Two electrons in a prolate quantum dot

Two electrons in a trap with frequencies 1.8, 1.8 and 1 have the relative Hamiltonian H = p² + ¼[3.24(x² + y²) + z²] + λ/r on ℝ³, in oscillator units, with λ = 6. E₁ ≤ E₂ ≤ … are its singlet levels that are even in z, with angular momentum 0 about that axis.

Bounds, including ρ, are rounded outwards (lower ones down, upper ones up). Gaps come from the printed numbers.

At λ = 0, the levels (i + ½) + 1.8(j + 1), with i even and j = 0, 2, …, begin with 2.3 at (0, 0), 4.3 at (2, 0), 5.9 at (0, 2), 6.3 at (4, 0), 7.9 at (2, 2), 8.3 at (6, 0) and 9.5 at (0, 4). The tangent 6/r ≥ 9/2.34 − 3r²/2.34³ takes 0.93656 off each squared trap frequency, leaving modes 0.2519 and 1.5177. So E₁ ≥ 5.489 from 3.8462 + 0.5 × 0.2519 + 1 × 1.5177 and E₂ ≥ 5.993 from 3.8462 + 2.5 × 0.2519 + 1 × 1.5177.

Trial functions are rᵏ Y(l, m = 0) exp(−0.325r²), with θ the angle from the z axis and |l| ≤ k ≤ D. H sends rᵏ to [l(l + 1) − k(k + 1)]rᵏ⁻² + λrᵏ⁻¹ + (1.3k + 1.95)rᵏ + (0.3875 − 0.56 cos²θ)rᵏ⁺², and between l = 0, 2 and 4, cos²θ has diagonal 1/3, 11/21, 39/77 and couplings √(4/45) and √(16/245).

Levels rise with λ, and if Eₙ₊₁ ≥ ρ, a state with mean η < ρ and variance σ² proves Eₙ ≥ η − σ²/(ρ − η). So start from E₇ ≥ 9.5, and raise λ while the Ritz value of E₆ (D = 28) stays under that.
λ | Ritz values just below η | η − σ²/(ρ − η) | from here on
2.7 | 5.77, 7.37, 7.79, 9.05 | 9.4439 − (8.3×10⁻¹³)/(9.5 − 9.4439) | E₆ ≥ 9.443
3.6 | 4.96, 6.24, 7.75, 8.30 | 9.3988 − (1.6×10⁻¹³)/(9.443 − 9.3988) | E₅ ≥ 9.398
5.7 | 6.05, 7.30, 8.60 | 9.3565 − (4.3×10⁻¹⁴)/(9.398 − 9.3565) | E₄ ≥ 9.356

At λ = 6, take ρ = 9.356. On the lowest three Ritz vectors, each negative eigenvalue μ of H − ρ against (H − ρ)² gives one of Lehmann's lower bounds ρ + 1/μ, from E₃ down. E₁'s gap is relative to its Coulomb shift 3.89.
D | functions | E₃ | E₂ | E₁ | σ² for E₁ | gap | time
4 | 9 | [7.53, 9.18] | [6.21, 7.58] | [3.34, 6.22] | 0.094 | 74% | 9 ms
6 | 16 | [8.09, 8.82] | [7.368, 7.463] | [6.1911, 6.1956] | 0.010 | 0.12% | 10 ms
8 | 25 | [8.58, 8.73] | [7.4408, 7.4472] | [6.19397, 6.19422] | 0.00073 | 0.0064% | 20 ms
12 | 49 | [8.7131, 8.7146] | [7.445794, 7.445823] | [6.19414205, 6.19414268] | 2.0×10⁻⁶ | 1.6×10⁻⁵% | 30 ms
16 | 81 | [8.7145029, 8.7145086] | [7.445818220, 7.445818291] | [6.194142542, 6.194142545] | 3.4×10⁻⁹ | 7.7×10⁻⁸% | 40 ms
Neither 4.3 nor 5.993 could have served as Temple's ρ for E₁. E₁'s trial state has weights 0.6256, 0.3368, 0.0353, 0.0022, 0.0001 in l = 0, 2, 4, 6, 8, and under 0.0001 in each other l.